Weighted clusters for a Kitaev–Heisenberg-type model on the hyperoctagon lattice, K = (−1, −1, −1), J = 0.1

Spins 1/2 with Pauli matrices σ = (X, Y, Z) sit on the infinite hyperoctagon lattice (the cubic three-coordinated net (10,3)-a). Its 3D cell has eight sites (A1 to A4, B1 to B4), and B1(1,1,0) is B1 shifted by (1,1,0) cells. Each cell's twelve bonds form three symmetry classes:
class 1, K₁ = −1: x-bonds A1–B1, A2–B2, A3–B3, A4–B4; y-bonds A1–B2, A2–B1(1,1,0), A3–B4, A4–B3(−1,−1,0) (making chains)
class 2, K₂ = −1: z-bonds A1–A4(0,0,−1), A2–A3 (making dimers)
class 3, K₃ = −1: z-bonds B1–B2(0,−1,0), B3–B4(0,1,0) (making dimers)
H = Σ K σᵞᵢσᵞⱼ + J Σ σᵢ·σⱼ counts each bond once, with J = 0.1. Here γ is the bond's own axis. Bound the ground-state energy per site, e.

Bounds are rounded outwards (lower ones down, upper ones up), and a tiny safety margin can shift even round values. Unless stated otherwise, gaps and percentages come from the printed numbers.

Let k₁, k₂, k₃ be the means of ⟨σᵞσᵞ⟩ over each class and c₁, c₂, c₃ those of ⟨σ·σ⟩ over each class. Then e = −k₁ − 0.25 k₂ − 0.25 k₃ + 0.1 c₁ + 0.025 c₂ + 0.025 c₃. A symmetry that permutes the bonds' axes permutes X, Y and Z with them, by a rotation that includes time reversal if the permutation is odd. One bond is diagonal in Bell states, with levels 0.7, 1.1, −0.9, −0.9. Term by term, e ≥ −(3/2) × 0.9 = −1.3500.

Any state bounds e from above. These repeat a unit along the given cell vectors, perhaps with commuting or disjoint gates on top, so that interval arithmetic can evaluate them on the infinite lattice.
optimized unit | repeated by | e ≤
eight unentangled spins | (1,0,0) (0,1,0) (0,0,1) | −0.55 + 10⁻⁶
eight spins with 12 commuting gates exp(−iθSᶻSᶻ), one a bond, in local axes | (1,0,0) (0,1,0) (0,0,1) | −0.6966
one 16-site cluster | (1,1,0) (1,0,−1) (1,−1,0) | −0.6712
one 16-site cluster joined by four 4-site gates | (1,1,0) (1,0,−1) (1,−1,0) | −0.7074

For Anderson's cluster bound, spread one cell's total couplings, −8 for k₁, −2 for k₂, −2 for k₃, 0.8 for c₁, 0.2 for c₂ and 0.2 for c₃, over the matching terms in a cluster, to make an operator W. Averaged over its symmetry copies, ⟨W⟩ = 8e in the ground state, so e ≥ λ/8 for its lowest eigenvalue λ. The weights can be tuned, and other terms added with weights that cancel over equivalent places, since neither changes that average. These are four of 32 clusters tried with tuned weights, each the best trade-off of bound and simplicity in its size range, except IV, picked as a weaker contrast:
I, a class-1 bond with its four neighbours: A1, B1, A2(−1,−1,0), A4(0,0,−1), B2(0,−1,0), B2
II, A1 with its three neighbours and four further sites: A1, A4(0,0,−1), B1, B2, A2, A2(−1,−1,0), B1(0,1,0), B2(0,−1,0)
III, a class-1 bond with its four neighbours and five further sites: A1, B1, A2(−1,−1,0), A4(0,0,−1), B2(0,−1,0), B2, A2(0,−1,0), A2, B2(−1,−1,0), A1(0,−1,0), A3(−1,−1,0)
IV, B1 with two of its three neighbours and eight further sites: B1, A1, A2(−1,−1,0), A4(0,0,−1), A3(−1,−1,0), B2, B2(−1,−1,0), A2, A1(−1,−1,0), B1(−1,0,0), B1(0,1,0)

The table has certified lower bounds on e, with the number of free weights in brackets. The gap is from a row's best bound to the best trial state's energy, relative to that energy's magnitude, 0.7074.
cluster | sites | bonds by class | equal weights | tuned weights | added pair terms | added four-site terms | gap | seconds
I | 6 | 3+1+1 | −0.8446 | −0.8026 (4) | −0.7964 (18) | −0.7964 (38) | 13% | 0.3
II | 8 | 4+1+2 | −0.8465 | −0.7940 (2) | −0.7839 (9) | not run | 11% | 0.3
III | 11 | 7+2+1 | −0.8228 | −0.7683 (14) | −0.7568 (103) | not run | 7.0% | 32
IV | 11 | 6+2+2 | −0.8170 | −0.7885 (4) | −0.7817 (30) | not run | 11% | 8
On III, tuned weights close 47% of the gap from −0.8228 and added pair terms 10%.

Number the sites of IV from 1 to 11. Each row's terms share its weight evenly.
for | terms | equal weight | mean in a ground state of that W | tuned weight
k₁ | 1–2, 1–3 | −8/3 | 0.601 | −3.1
k₁ | 2–6, 3–7 | −8/3 | 0.345 | −3.3
k₁ | 6–8, 7–9 | −8/3 | 0.753 | −1.6
k₂ | 2–4, 3–5 | −2 | 0.668 | −2
k₃ | 6–11, 7–10 | −2 | 0.551 | −2
c₁ | 1–2, 1–3 | 4/15 | 0.512 | 0.6
c₁ | 2–6, 3–7 | 4/15 | −0.092 | 0.1
c₁ | 6–8, 7–9 | 4/15 | 0.645 | 0.1
c₂ | 2–4, 3–5 | 0.2 | 0.490 | 0.2
c₃ | 6–11, 7–10 | 0.2 | 0.251 | 0.2
Equal weights let k₁ be 0.345 on 2–6 but 0.753 on the equivalent 6–8. Tuning gives these two terms the weights −1.7 and −0.80, and both means become 0.530 in a mixture of the tuned W's lowest states. With these rounded weights, interval Cholesky factorization proves W ≥ −6.3095, so e ≥ −0.7887. The table's −0.7885 comes from a separate certificate, with the weights tuned to seven decimals.

That optimum still tells apart operators that the lattice makes equivalent. Added terms equalize the sets (a), (b) and (c) in turn, each the best of up to four tried, using four of the 26 further free weights.
set | added terms | mean just before its turn | weight
(a) | X₁X₃, Y₁Y₂ | −0.140 | −0.02
(a) | X₂X₆, Y₃Y₇ | −0.049 | −0.02
(a) | X₇X₉, Y₆Y₈ | 0.387 | 0.04
(b) | X₃X₁₀, Y₂Y₁₁ | 0.106 | 0.01
(b) | X₈X₁₁, Y₉Y₁₀ | −0.408 | −0.01
(c) | Z₆Z₇ | 0.329 | −0.02
(c) | Z₁₀Z₁₁ | 0.705 | 0.02
The ten earlier weights are now −3.07, −3.25, −1.68, −2, −2, 0.57, 0.07, 0.16, 0.2, 0.2. With this rounding, W ≥ −6.2911, so e ≥ −0.7864, a gain of 0.0023. With unrounded weights, the three steps bring 55%, 23% and 22% of the gain. The table's −0.7817 comes from a separate certificate, with all 30 free weights tuned to seven decimals.

The best lower bound is the table's entry for III with added pair terms, whose certificate isn't printed. So −0.7568 ≤ e ≤ −0.7074, which is 0.1574 to 0.2068 below the unentangled state's −0.55. Diagonalizing 16 sites with periods (1,1,0) (1,−1,0) (0,0,1) gives an uncertified −0.7409.
uncertified mean | optimum of cluster III | best trial state | difference × coefficient in e
k₁ | 0.5067 | 0.5431 | −0.0364
k₂ | 0.6269 | 0.3811 | 0.0615
k₃ | 0.5766 | 0.3843 | 0.0481
c₁ | 0.2736 | 0.3059 | 0.0032
c₂ | 0.4953 | −0.0749 | −0.0143
c₃ | 0.4470 | −0.0681 | −0.0129
The last column adds up to 0.0492, which differs from cluster III's gap of 0.0494 owing to rounding.

Retuning cluster III, without added terms, at other values of J gives these bounds, beside some of its uncertified means:
J | e ≥ | c₁ | c₂ | c₃
−0.5 | −1.4356 | 0.90 | 0.86 | 0.90
−0.3 | −1.1742 | 0.85 | 0.82 | 0.85
−0.1 | −0.9314 | 0.77 | 0.75 | 0.77
0.3 | −0.7111 | −0.002 | 0.25 | 0.07
0.5 | −0.7501 | −0.35 | −0.31 | −0.31
0.9 | −1.3602 | −1.47 | −1.55 | −1.46
Used as a trial state at another J, the original ground state has energy e + (c₁ + 0.25 c₂ + 0.25 c₃)(J − 0.1), which can't be below that row's bound. Since e ≤ −0.7074, J = 0.3 gives c₁ + 0.25 c₂ + 0.25 c₃ ≥ (−0.7111 + 0.7074)/0.2 ≥ −0.019 and J = −0.1 gives c₁ + 0.25 c₂ + 0.25 c₃ ≤ (−0.9314 + 0.7074)/(−0.2) ≤ 1.120.